Cutting a C₁₈H₁₂ hydrocarbon with two hexagons and two heptagons into fragments: lower bounds in the Hubbard model

The molecule is C₁₈H₁₂, with the SMILES C1=CC2=CC=CC3=CC=CC4=CC=CC(=C1)C2=C34. Its 18 carbons, numbered in that order, have one π orbital each, and the 21 bonds are 1–2–…–16, 17–18, 1–16, 3–17, 7–18, 11–18 and 15–17. The Hamiltonian is H = −t Σ hᵢⱼ + U Σ nᵢ↑nᵢ↓, where hᵢⱼ = Σσ (c†ᵢσ cⱼσ + h.c.) hops along a bond. Here t = 1 and U = 3, so energies are in units of t.

We bound E₀, the lowest energy of this finite lattice model with 18 π electrons, using interacting pieces of at most seven atoms.

Bounds are rounded outwards (lower ones down, upper ones up), unless marked “about”. Gaps and percentages come from the printed numbers.

From above, the best determinant found, with Sᶻ = 1, gives −11.890 and a matrix-product state of bond dimension 200 gives E₀ ≤ −13.650, with a hopping energy of −21.5. For a lower bound, put xᵢ = nᵢ − 1 and qᵢ = xᵢ²/2. Since Σxᵢ = 0, the on-site terms equal 3Σqᵢ, and any multiple μΣxᵢ can be subtracted. If H is cut into pieces, E₀ is at least the sum of their lowest eigenvalues, each taken over all electron numbers N and spins S (Anderson's bound).

Start with the stars (an atom and its neighbours). Each term is shared equally among those of the 18 pieces that contain it. Here μ = 0. Like pieces share a row.

piece | how many | N, S | energy ≥
−(1/2)(h₁₂ + h₂₃) + q₁ + q₂ + (3/4)q₃ | 8 | 3, 1/2 | −0.939
−(1/2)(h₁₂ + h₁,₁₆) + q₁ + q₂ + q₁₆ | 4 | 3, 1/2 | −0.911
−(1/2)(h₂₃ + h₃₄ + h₃,₁₇) + q₂ + q₄ + (3/4)(q₃ + q₁₇) | 4 | 4, 1 | −1.243
−(1/2)(h₃,₁₇ + h₁₅,₁₇ + h₁₇,₁₈) + (3/4)(q₃ + q₁₅ + q₁₇ + q₁₈) | 2 | 4, 1 | −1.291

So E₀ ≥ −8×0.939 − 4×0.911 − 4×1.243 − 2×1.291 = −18.710. The pieces' ground states disagree: ⟨h₂₃⟩ is 1.07 in {2, 3, 4, 17} but 1.37 in {1, 2, 3} (the symmetry-averaged trial state has 1.06), and ⟨q₁₇⟩ is 0.101 in {7, 11, 17, 18} but 0.205 in {3, 15, 17, 18} (the trial state has 0.161). Moving a little of a term to the piece where it contributes the higher energy raises the sum.

The next table tunes the shares, then adds a free-electron piece that spans the whole graph (its minimum is −Σ|one-electron levels|), and then lets overlapping pieces trade terms Sᵢ·Sⱼ, xᵢxⱼ and longer hops that cancel in the sum. Each entry has its own tuned μ.

pieces | how many | atoms in each | equal | tuned | free piece | trades | gap/hopping energy | seconds
bonds | 21 | 2 | −30.66 | −30.62 | −21.49 | −21.49 | 36% | 1.2
stars | 18 | 3–4 | −18.71 | −16.83 | −16.83 | −16.56 | 14% | 2.2
connected triples | 30 | 3 | −20.53 | −19.12 | −18.00 | −17.93 | 20% | 3.9
hexagons and heptagons | 4 | 6–7 | −16.37 | −16.08 | −15.92 | −15.80 | 10% | 64
connected sets of four | 50 | 4 | −20.70 | −16.33 | −16.33 | −15.63 | 9.2% | 14
bonds with all their neighbours | 21 | 4–6 | −18.53 | −16.10 | −16.10 | −15.09 | 6.7% | 25

For the bonds with all their neighbours, the three steps remove 50%, 0% and 21% of the equal shares' gap. The connected sets of four end above the hexagons and heptagons, although the latter have up to seven atoms. Without the free piece, the tuned bonds do worse than simply dropping U, which gives about −24.54.

Here is a whole certificate on the hexagons and heptagons, with the shares from the column “free piece” rounded. Here μ = 0. Copies are images under the symmetries of H. A piece's slack is its mean in the symmetry-averaged trial state less its bound.

piece | copies | N, S | energy ≥ | slack
−(h₁₂ + h₁,₁₆) − 0.8(h₂₃ + h₁₅,₁₆) − 0.2(h₃,₁₇ + h₁₅,₁₇) + 3(q₁ + q₂ + q₁₆) + 1.4(q₃ + q₁₅) + 0.2q₁₇ | 2 | 6, 0 | −2.976 | 0.306
−0.8(h₃₄ + h₆₇) − 0.5(h₃,₁₇ + h₇,₁₈ + h₁₇,₁₈) − (h₄₅ + h₅₆) + 1.6(q₃ + q₇) + 3(q₄ + q₅ + q₆) + 1.4(q₁₇ + q₁₈) | 2 | 7, 1/2 | −3.474 | 0.685
−0.2(h₂₃ + h₃₄ + h₆₇ + h₇₈ + h₁₀,₁₁ + h₁₁,₁₂ + h₁₄,₁₅ + h₁₅,₁₆) − 0.3(h₃,₁₇ + h₇,₁₈ + h₁₁,₁₈ + h₁₅,₁₇) | 1 | free | −3.171 | 0.438

So E₀ ≥ −2×2.976 − 2×3.474 − 3.171 = −16.071. The slacks of all copies add up to 2.420, which is this certificate's gap up to rounding, and 57% of that lies in the piece on {3, 4, 5, 6, 7, 17, 18} and its image. The best entry in the table of all the cuts gives −15.09 ≤ E₀ ≤ −13.650.